Where Temple's bound loses for ¹Σg⁺, ³Σu⁺ and ¹Σu⁺ in Ne₂¹⁸⁺ at R = 0.12 bohr

Two electrons move in the continuum around fixed nuclei: Ne(1) and Ne(2) are a distance R apart, where R = 0.12. In atomic units Ĥ = h₁ + h₂ + 1/r₁₂, with h = −∇²/2 − 10/r_Ne(1) − 10/r_Ne(2). Energies omit the nuclear repulsion, 100/0.12 ≈ 833.333. The point group is D∞h, of whose rotations about the z axis only multiples of 45° are used to sort the states. In each of the sectors ¹Σg⁺ (totally symmetric), ³Σu⁺ (transforming like z) and ¹Σu⁺, the levels are E₀ ≤ E₁ ≤ …, with each multiplet counted once. How is a trial function's residual spread over kinetic energy, and what does weighting it gain?

Bounds are rounded outwards (lower ones and ρ down, upper ones up), and gaps and percentages come from the printed numbers. Gaps, w and w·m are rounded up, and shares of ‖r‖² down.

Certified lower bounds on the levels of h include −136.233 (1σg), −58.862 (1σu), −40.829 (2σg), −24.438 (2σu), −22.659 (3σg) and −13.382 (3σu). Their sums bound the levels of Ĥ, as the repulsion is positive. Bazley's projection, 1/r₁₂ ≥ (Q r₁₂ Q)⁻¹ with Q spanned by the pairs of 42 orbitals, restores part of it:

sector | some low configurations without repulsion | Bazley's E₀ ≥ | Bazley's E₁ ≥
¹Σg⁺ | (1σg)² −272.466, 1σg 2σg −177.062, 1σg 3σg −158.892 | −264.837 | −173.659
³Σu⁺ | 1σg 1σu −195.095, 1σg 2σu −160.671, 1σg 3σu −149.615 | −190.733 | −158.588
¹Σu⁺ | 1σg 1σu −195.095, 1σg 2σu −160.671, 1σg 3σu −149.615 | −189.208 | −158.345

For a normalized ψ of K symmetrized correlated Gaussians, λ = ⟨Ĥ⟩ is an upper bound and r = (Ĥ − λ)ψ is the residual. If λ < ρ ≤ E₁, then (Ĥ − E₀)(Ĥ − ρ) ≥ 0, which gives Temple's E₀ ≥ λ − ‖r‖²/(ρ − λ). Even with half its kinetic energy, h is certified to stay above −210. So with T the electrons' kinetic energy and any s > 0, Ĥ + c ≥ (T + s)/2 for c = 420 + s/2. Dividing the product by Ĥ + c discounts the residual's short wavelengths, and gives the weighted bound E₀ ≥ λ − μ(ρ + c)/(ρ − λ) for a certified μ ≥ 2⟨r|(T + s)⁻¹|r⟩. Both norms are rounded up far enough to cover the rounding of λ.

Both norms come from m(t) = ⟨r|exp(−tT)|r⟩, in which kinetic energies above about 1/t are damped: ‖r‖² = m(0), and μ must be at least 2∫exp(−st)m(t)dt over t > 0. That integrand is convex, so trapezoids overestimate it, and any μ ≥ Σ w·m will do. The weight w is exp(−st) times the lengths of the intervals beside t, with 2/s for the unbounded one. Each sector's first table has m for several bases, and that sum for the largest, all rounded up. Its second compares some smaller bases' gaps with their error, estimated by the height δ of their λ above the best one.

¹Σg⁺ has ρ = −173.66, s = 100 and c = 470:

t | m, K = 8 | m, K = 32 | m, K = 128 | w | w·m
0 | 2420 | 408 | 86.6 | 1.00×10⁻⁸ | 8.66×10⁻⁷
1×10⁻⁸ | not computed | not computed | 13.2 | 5.00×10⁻⁸ | 6.60×10⁻⁷
5×10⁻⁸ | not computed | not computed | 2.25 | 1.90×10⁻⁷ | 4.28×10⁻⁷
2×10⁻⁷ | not computed | 82.0 | 0.625 | 9.50×10⁻⁷ | 5.94×10⁻⁷
1×10⁻⁶ | not computed | 29.2 | 0.148 | 4.80×10⁻⁶ | 7.11×10⁻⁷
5×10⁻⁶ | 643 | 11.2 | 0.0420 | 1.90×10⁻⁵ | 7.98×10⁻⁷
2×10⁻⁵ | 237 | 4.21 | 0.0144 | 9.49×10⁻⁵ | 1.37×10⁻⁶
0.0001 | 93.4 | 1.07 | 0.00373 | 0.000476 | 1.78×10⁻⁶
0.0005 | 22.7 | 0.182 | 0.000680 | 0.00181 | 1.24×10⁻⁶
0.002 | 3.88 | 0.0273 | 0.000112 | 0.00778 | 8.72×10⁻⁷
0.01 | 0.396 | 0.00277 | 8.46×10⁻⁶ | 0.0104 | 8.80×10⁻⁸

The sum is at most 9.41×10⁻⁶. With μ = 9.41×10⁻⁶ and λ = −264.2566100 the gap is 9.41×10⁻⁶·296.34/90.5966100 ≤ 0.0000308, against Temple's 86.6/90.5966100 ≤ 0.956. So E₀ ∈ [−264.2566408, −264.2566100].

K | λ | δ | ‖r‖² | μ | Temple gap/δ | weighted gap/δ
2 | −262.073 | 2.18 | 10200 | 4.98 | 53 | 7.7
4 | −263.769 | 0.488 | 5550 | 1.15 | 126 | 7.7
8 | −264.186 | 0.0706 | 2420 | 0.167 | 379 | 7.7
16 | −264.2451 | 0.0115 | 1200 | 0.0284 | 1152 | 8.1
32 | −264.25588 | 0.000730 | 408 | 0.00200 | 6169 | 9.0

³Σu⁺ has ρ = −158.59, s = 100 and c = 470:

t | m, K = 8 | m, K = 32 | m, K = 128 | w | w·m
0 | 3330 | 703 | 84.8 | 5.00×10⁻⁸ | 4.24×10⁻⁶
5×10⁻⁸ | not computed | not computed | 5.79 | 2.00×10⁻⁷ | 1.16×10⁻⁶
2×10⁻⁷ | not computed | not computed | 1.86 | 9.50×10⁻⁷ | 1.77×10⁻⁶
1×10⁻⁶ | not computed | 174 | 0.584 | 4.80×10⁻⁶ | 2.81×10⁻⁶
5×10⁻⁶ | not computed | 45.5 | 0.226 | 1.90×10⁻⁵ | 4.30×10⁻⁶
2×10⁻⁵ | 1090 | 14.0 | 0.104 | 9.49×10⁻⁵ | 9.87×10⁻⁶
0.0001 | 376 | 3.58 | 0.0386 | 0.000476 | 1.84×10⁻⁵
0.0005 | 96.5 | 0.659 | 0.00879 | 0.00181 | 1.60×10⁻⁵
0.002 | 24.1 | 0.118 | 0.00129 | 0.00778 | 1.01×10⁻⁵
0.01 | 2.50 | 0.00947 | 6.02×10⁻⁵ | 0.0104 | 6.27×10⁻⁷

The sum is at most 6.93×10⁻⁵. With μ = 6.93×10⁻⁵ and λ = −190.655854 the gap is 6.93×10⁻⁵·311.41/32.065854 ≤ 0.000674, against Temple's 84.8/32.065854 ≤ 2.65. So E₀ ∈ [−190.656528, −190.655854].

K | λ | δ | ‖r‖² | μ | Temple gap/δ | weighted gap/δ
2 | −185.028 | 5.63 | 8580 | 9.90 | 58 | 21
4 | −188.826 | 1.83 | 6590 | 3.57 | 119 | 20
8 | −190.282 | 0.374 | 3330 | 0.740 | 281 | 19
16 | −190.604 | 0.0519 | 1880 | 0.129 | 1131 | 24
32 | −190.6530 | 0.00285 | 703 | 0.00766 | 7693 | 26

¹Σu⁺ has ρ = −158.35, s = 100 and c = 470:

t | m, K = 16 | m, K = 64 | m, K = 256 | w | w·m
0 | 1730 | 272 | 62.5 | 1.00×10⁻⁸ | 6.25×10⁻⁷
1×10⁻⁸ | not computed | not computed | 11.8 | 5.00×10⁻⁸ | 5.90×10⁻⁷
5×10⁻⁸ | not computed | not computed | 2.47 | 1.90×10⁻⁷ | 4.70×10⁻⁷
2×10⁻⁷ | not computed | 64.0 | 0.689 | 9.50×10⁻⁷ | 6.55×10⁻⁷
1×10⁻⁶ | not computed | 18.0 | 0.145 | 4.80×10⁻⁶ | 6.96×10⁻⁷
5×10⁻⁶ | 499 | 4.15 | 0.0445 | 1.90×10⁻⁵ | 8.46×10⁻⁷
2×10⁻⁵ | 172 | 1.41 | 0.0199 | 9.49×10⁻⁵ | 1.89×10⁻⁶
0.0001 | 56.4 | 0.401 | 0.00586 | 0.000476 | 2.79×10⁻⁶
0.0005 | 14.2 | 0.0850 | 0.00137 | 0.00181 | 2.48×10⁻⁶
0.002 | 2.63 | 0.0138 | 0.000302 | 0.00778 | 2.35×10⁻⁶
0.01 | 0.332 | 0.00119 | 2.04×10⁻⁵ | 0.0104 | 2.13×10⁻⁷

The sum is at most 1.37×10⁻⁵. With μ = 1.37×10⁻⁵ and λ = −188.777914 the gap is 1.37×10⁻⁵·311.65/30.427914 ≤ 0.000141, against Temple's 62.5/30.427914 ≤ 2.06. So E₀ ∈ [−188.778055, −188.777914].

K | λ | δ | ‖r‖² | μ | Temple gap/δ | weighted gap/δ
2 | −182.934 | 5.84 | 8470 | 10.2 | 59 | 22
4 | −186.933 | 1.84 | 6680 | 3.68 | 127 | 22
8 | −188.384 | 0.394 | 4050 | 0.896 | 342 | 24
16 | −188.733 | 0.0449 | 1730 | 0.112 | 1268 | 26
64 | −188.77759 | 0.000324 | 272 | 0.000880 | 27590 | 28

At most 2.72 m(t) of ‖r‖² can lie at kinetic energies T < 1/t, so the rest lies higher. That share is shown for the largest basis, using a lower bound on its ‖r‖². The table also gives the factors by which the error and the two norms fall as K grows, and the enclosure's width relative to the ionization energy (the ion's ground energy, from a separate trial function, less this level's upper bound: −136.231 + 264.256 = 128.025 for ¹Σg⁺, −136.231 + 190.655 = 54.424 for ³Σu⁺, −136.231 + 188.777 = 52.546 for ¹Σu⁺).

sector | share of ‖r‖² | K | δ falls by | μ by | ‖r‖² by | width | seconds for the largest basis
¹Σg⁺ | 1 − 2.72·2.25/86.3 ≥ 92% at T > 20000000 | 8 → 32 | 97 | 84 | 5.9 | 0.000024% | 16
³Σu⁺ | 1 − 2.72·5.79/84.4 ≥ 81% at T > 20000000 | 8 → 32 | 131 | 97 | 4.7 | 0.0012% | 15
¹Σu⁺ | 1 − 2.72·2.47/61.8 ≥ 89% at T > 20000000 | 8 → 64 | 1216 | 1018 | 15 | 0.00027% | 55